Casimir inequalities for a spin-½ Heisenberg strip with four sites, one triangle, one square and one pendant spin per cell

Each cell n ∈ ℤ has spins aₙ, bₙ, cₙ and dₙ of length ½ (ħ = 1), and

H = Σₙ [aₙ·bₙ + bₙ·cₙ + aₙ·cₙ + bₙ·dₙ + bₙ·bₙ₊₁ + cₙ·aₙ₊₁].

Bound the ground-state energy per cell, e, in exact rationals by adding angular momenta.

Bounds and percentage ranges are rounded outwards (lower ends down, upper ends up), but a fraction's decimal after ≈ is rounded to the nearest. The gap and percentages come from the printed bounds.

Averaged over n, let x = ⟨aₙ·bₙ + bₙ·cₙ⟩/2, y = ⟨aₙ·cₙ⟩, z = ⟨bₙ·dₙ⟩, u = ⟨bₙ·bₙ₊₁⟩ and v = ⟨cₙ·aₙ₊₁⟩, so that e = 2x + y + z + u + v. A block here is two groups of spins, with one coupling inside each and one between them. The pairs in a group of total length A add up to [A(A + 1) − Σs(s + 1)]/2, and groups of lengths A ≥ B have a scalar product in [−B(A + 1), AB]. A block's lowest level, averaged over its images under the lattice's symmetries, is a linear inequality on the means, and a linear program combines these.

Single bonds give x ≥ −3/4, y ≥ −3/4, z ≥ −3/4, u ≥ −3/4 and v ≥ −3/4, so e ≥ −3/2 − 3/4 − 3/4 − 3/4 − 3/4 = −9/2 = −4.5.

Blocks of three spins:
- (a₁ + b₁ + c₁)² ≥ 3/4 (spin ½ or more) puts its three pairs' sum at or above (3/4 − 3×3/4)/2, so 2x + y ≥ −3/4 (the last optimum had −9/4).
- b₁·(d₁ + b₂) ≥ −½×(1 + 1), so z + u ≥ −1 (was −3/2).
Then e = (2x + y) + (z + u) + v ≥ −3/4 − 1 − 3/4 = −5/2 = −2.5. An optimal point is x = −1/4, y = −1/4, z = −1/2, u = −1/2, v = −3/4. Such blocks of four, five or six gain nothing in x, y, z, u and v alone.

Bring in the uncoupled p = ⟨bₙ·aₙ₊₁ + cₙ·bₙ₊₁⟩/2 and q = ⟨aₙ·aₙ₊₁ + cₙ·cₙ₊₁⟩/2, which must cancel in the end:
- With a₁ + b₁ + a₂ of length ½ or 3/2, 3 c₁·(a₁ + b₁ + a₂) + a₁·b₁ + a₁·a₂ + b₁·a₂ is at least −9/4 − 3/4 = −3 or −15/4 + 3/4 = −3, so 4x + 3y + 3v + p + q ≥ −3.
- b₁·(c₁ + d₁ + b₂) ≥ −½×(3/2 + 1), so x + z + u ≥ −5/4.
- With a₁ + b₁ of length 0 or 1, −2 a₂·(a₁ + b₁) + a₁·b₁ is at least 0 − 3/4 = −3/4 or −1 + 1/4 = −3/4, so x − 2p − 2q ≥ −3/4.
Then e = (1/3)(4x + 3y + 3v + p + q) + (1/2)(x + z + u) + (1/6)(x − 2p − 2q) + (1/2)(z + u) ≥ −1 − 5/8 − 1/8 − 1/2 = −9/4 = −2.25. An optimal point is x = −1/4, y = −1/4, z = −3/4, u = −1/4, v = −1/2, p = 0, q = 1/4.

Bring in the uncoupled r = ⟨aₙ·dₙ + cₙ·dₙ⟩/2, which must cancel in the end:
- With a₁ + c₁ + d₁ of length ½ or 3/2, 3 b₁·(a₁ + c₁ + d₁) + a₁·c₁ + a₁·d₁ + c₁·d₁ is at least −9/4 − 3/4 = −3 or −15/4 + 3/4 = −3, so 6x + y + 3z + 2r ≥ −3.
- With a₁ + c₁ of length 0 or 1, −2 d₁·(a₁ + c₁) + a₁·c₁ is at least 0 − 3/4 = −3/4 or −1 + 1/4 = −3/4, so y − 4r ≥ −3/4.
- b₂·(b₁ + d₂ + b₃) ≥ −½×(3/2 + 1), so z + 2u ≥ −5/4.
Then e = (2/15)(6x + y + 3z + 2r) + (4/15)(4x + 3y + 3v + p + q) + (2/15)(x − 2p − 2q) + (1/15)(y − 4r) + (1/5)(z + u) + (2/5)(z + 2u) + (1/5)v ≥ −2/5 − 4/5 − 1/10 − 1/20 − 1/5 − 1/2 − 3/20 = −11/5 = −2.2. An optimal point is x = −3/20, y = −3/20, z = −3/4, u = −1/4, v = −3/4, p = 3/20, q = 3/20, r = 3/20.

All two-group blocks of up to six among nine consecutive spins (ordered a₁, b₁, c₁, d₁, a₂, …), with 22 unknowns, stay at −11/5. The uncoupled p, q and r were picked with hindsight, by trying subsets of the means in this program's certificate.

From above, take products of blocks in which two groups at full length are coupled to their least total spin. The projection theorem gives the moments, and a bond between blocks has their product. Periods of 1 and 2 cells were searched.
- Single spins, repeated every two cells: point a₁, c₁, d₁, b₂ up and b₁, a₂, c₂, d₂ down. Then x = −1/4, y = 1/4, z = −1/4, u = −1/4 and v = −1/4, so e ≤ −1.
- Pairs, repeated every cell: couple a₁ with c₁ to a singlet, so that ⟨a₁·c₁⟩ = −3/4; likewise b₁ with d₁. Then x = 0, y = −3/4, z = −3/4, u = 0 and v = 0, so e ≤ −3/2 = −1.5.
- Up to five spins, repeated every two cells: couple c₁ with a₂ to a singlet, so that ⟨c₁·a₂⟩ = −3/4; couple c₂ + d₂ + b₃ (spin 3/2) with b₂ + a₃ (spin 1) to total spin ½, pointing up, so that, for example, ⟨b₂·c₂⟩ = −5/12, ⟨cᶻ₂⟩ = 5/18 and ⟨bᶻ₂⟩ = −1/6; point d₁ down. Then x = (−2×5/12 + 2×0)/4 = −5/24, y = 0, z = (−5/36 − 5/12)/2 = −5/18, u = (−5/108 − 5/12)/2 = −25/108 and v = (−3/4 − 5/12)/2 = −7/12, so e ≤ −163/108 ≈ −1.5093.

Numerically, locally translation-invariant density matrices on 11 spins certify e ≥ −1.910 (0.7 s for the best cluster tried), and a matrix-product state of bond dimension 32 certifies e ≤ −1.877 (0.8 s). The gap between the rational bounds −11/5 and −163/108 is 0.691, about 37% of |e| ≈ 1.877. By the numerical bounds, the rational lower bound's own error is 41 to 47% of that gap.

The matrix-product state has x = −0.161, y = −0.150, z = −0.577, u = −0.210, v = −0.619, p = 0.116, q = 0.101 and r = 0.118 (uncertified). Its excess over −11/5 is the sum of each inequality's slack times its multiplier:

inequality | slack | multiplier | product
6x + y + 3z + 2r ≥ −3 | 0.389 | 2/15 | 0.052
4x + 3y + 3v + p + q ≥ −3 | 0.266 | 4/15 | 0.071
x − 2p − 2q ≥ −3/4 | 0.155 | 2/15 | 0.021
y − 4r ≥ −3/4 | 0.128 | 1/15 | 0.009
z + u ≥ −1 | 0.213 | 1/5 | 0.043
z + 2u ≥ −5/4 | 0.253 | 2/5 | 0.101
v ≥ −3/4 | 0.131 | 1/5 | 0.026

These products, from the rounded means, add up to 0.323.